Squares of spin sums for a Heisenberg magnet on a graph of seven sites and 13 bonds

Site i has spin sᵢ and spin vector Sᵢ (ħ = 1). Enclose the lowest eigenvalue E₀ of
  (a) H = S₁·S₂ + 4S₁·S₃ + 3S₁·S₄ + 3S₂·S₄ + 4S₂·S₅ + S₃·S₄ + 4S₃·S₅ + S₃·S₆ + S₄·S₅ + 3S₄·S₆ + 3S₄·S₇ + S₅·S₇ + 3S₆·S₇, with spin 5/2 on sites 1, 2, 6 and 7; 2 on sites 3, 4 and 5
  (b) H = S₁·S₂ + S₁·S₃ + S₁·S₄ + S₂·S₄ + S₂·S₅ + S₃·S₄ + S₃·S₅ + S₃·S₆ + S₄·S₅ + S₄·S₆ + S₄·S₇ + S₅·S₇ + S₆·S₇, with all spins 2

Bounds are rounded outwards (lower ones down, upper ones up). Percentages come from the rounded numbers as printed, and those for product states are rounded up.

(a) Each Sᵢ² is a number, so any diagonal may be added to the matrix of couplings. The diagonal (5, 5, 9, 6, 9, 4, 4) makes it positive semidefinite:
  2H + 5S₁² + 5S₂² + 9S₃² + 6S₄² + 9S₅² + 4S₆² + 4S₇² = (1/4)(S₃ + 3S₄ + 4S₆ + 3S₇)² + (1/5)(5S₁ + S₂ + 4S₃ + 3S₄)² + (2/15)(6S₂ − S₃ + 3S₄ + 5S₅)² + (1/12)(−7S₃ + 3S₄ − 4S₅ + 3S₇)² + (S₃ + 2S₅ + S₇)² + (1/3)(S₃ + S₅)².
So E₀ ≥ −[5·(35/4) + 5·(35/4) + 9·6 + 6·6 + 9·6 + 4·(35/4) + 4·(35/4)]/2 = −603/4 = −150.75. Not every square can vanish:
  (S₃ + 2S₅ + S₇)² ≥ 15/4. With A = S₃ + S₇ and B = S₅ it equals 2(A + B)² − A² + 2B², which is least when A + B, A and B have the spins 3/2, 7/2 and 2.
This adds [15/4]/2, and E₀ ≥ −1191/8 = −148.875.

For an upper bound, take coherent spins in a plane, with sites 1 to 7 at 0°, 240°, 210°, 120°, 30°, 0°, 240°. Each bond gives its coupling times sᵢsⱼ times a cosine. Leaving out any zeros, ⟨H⟩ = (25/4)·(−1/2) + 20·(−√3/2) + 15·(−1/2) + 15·(−1/2) + 20·(−√3/2) + 16·(−1) + 5·(−√3/2) + 15·(−1/2) + 15·(−1/2) + 5·(−√3/2) + (75/4)·(−1/2) = −117/2 − 25√3 ≤ −101.8012. For classical vectors of lengths sᵢ the same identity gives H ≥ −417/4, so no product state is more than 2.5% deeper.

To do better, take the state with
  S₁ + S₄ + S₅ + S₆ (spin 9) and S₂ + S₃ + S₇ (spin 7) coupled to spin 2 up, with scalar product −70 and ⟨S₁ᶻ⟩ = ⟨S₆ᶻ⟩ = 50/27, ⟨S₂ᶻ⟩ = ⟨S₇ᶻ⟩ = −5/3, ⟨S₃ᶻ⟩ = −4/3, ⟨S₄ᶻ⟩ = ⟨S₅ᶻ⟩ = 40/27
In a group of sites at its largest spin p, Sᵢ acts as sᵢ/p times the group's spin, and an inner bond gives sᵢsⱼ. The moments follow from a rule: if spins p and q are coupled to total spin S with Sᶻ = S, the first has the mean z component [S(S+1) + p(p+1) − q(q+1)]/(2S + 2). This gives ⟨H⟩ = −125/18 + 4·(−50/9) + 3·5 + 3·(−50/9) + 4·(−50/9) − 40/9 + 4·(−40/9) − 50/9 + 4 + 3·5 + 3·(−50/9) − 50/9 + 3·(−125/18) = −944/9 ≤ −104.8888.

Hence −148.875 ≤ E₀ ≤ −104.8888, a gap of 42% of the trial energy's depth below the spectrum's mean (at 0).

(b) The diagonal (2, 2, 3, 3/2, 3, 2, 2) makes the couplings positive semidefinite:
  2H + 2S₁² + 2S₂² + 3S₃² + (3/2)S₄² + 3S₅² + 2S₆² + 2S₇² = (1/2)(2S₁ + S₂ + S₃ + S₄)² + (1/2)(S₃ + S₄ + 2S₆ + S₇)² + (1/2)(S₂ + S₄ + 2S₅ + S₇)² + (S₃ + S₅)² + (1/4)(2S₂ − S₃ − S₇)² + (3/4)(S₃ − S₇)².
So E₀ ≥ −[2·6 + 2·6 + 3·6 + (3/2)·6 + 3·6 + 2·6 + 2·6]/2 = −93/2 = −46.5. Also
  (2S₁ + S₂ + S₃ + S₄)² ≥ 4. With A = S₁ and B = S₂ + S₃ + S₄ it equals 2(A + B)² + 2A² − B², which is least when the spins are 1, 2 and 3.
  (S₃ + S₄ + 2S₆ + S₇)² ≥ 4. With A = S₃ + S₄ + S₇ and B = S₆ it equals 2(A + B)² − A² + 2B², which is least when the spins are 1, 3 and 2.
  (S₂ + S₄ + 2S₅ + S₇)² ≥ 4. With A = S₂ + S₄ + S₇ and B = S₅ it equals 2(A + B)² − A² + 2B², which is least when the spins are 1, 3 and 2.
  (2S₂ − S₃ − S₇)² ≥ 12. With A = S₂ and B = S₃ + S₇ it equals −2(A + B)² + 6A² + 3B², which is least when the spins are 5, 2 and 3.
  (S₃ − S₇)² ≥ 4. With A = S₃ and B = S₇ it equals −(A + B)² + 2A² + 2B², which is least when the spins are 4, 2 and 2.
This adds [(1/2)·4 + (1/2)·4 + (1/2)·4 + (1/4)·12 + (3/4)·4]/2, and E₀ ≥ −81/2 = −40.5.

For an upper bound, take coherent spins in a plane, with sites 1 to 7 at 0°, 210°, 210°, 90°, 0°, 0°, 210°. Then ⟨H⟩ = 4·(−√3/2) + 4·(−√3/2) + 4·(−1/2) + 4·(−√3/2) + 4·(−1/2) + 4·(−√3/2) + 4·(−√3/2) + 4·(−1/2) + 4·(−√3/2) + 4·(−√3/2) = −6 − 14√3 ≤ −30.2487. For classical vectors the same identity gives H ≥ −31, so no product state is more than 2.5% deeper.

To do better, take the state with
  S₂ + S₃ + S₇ (spin 6) and S₁ + S₄ + S₅ + S₆ (spin 8) coupled to spin 2 up, with scalar product −54 and ⟨S₁ᶻ⟩ = ⟨S₄ᶻ⟩ = ⟨S₅ᶻ⟩ = ⟨S₆ᶻ⟩ = 3/2, ⟨S₂ᶻ⟩ = ⟨S₃ᶻ⟩ = ⟨S₇ᶻ⟩ = −4/3
This gives ⟨H⟩ = −9/2 − 9/2 + 4 − 9/2 − 9/2 − 9/2 − 9/2 − 9/2 + 4 + 4 − 9/2 − 9/2 − 9/2 = −33.

Hence −40.5 ≤ E₀ ≤ −33, a gap of 23% of the trial energy's depth below the spectrum's mean (at 0).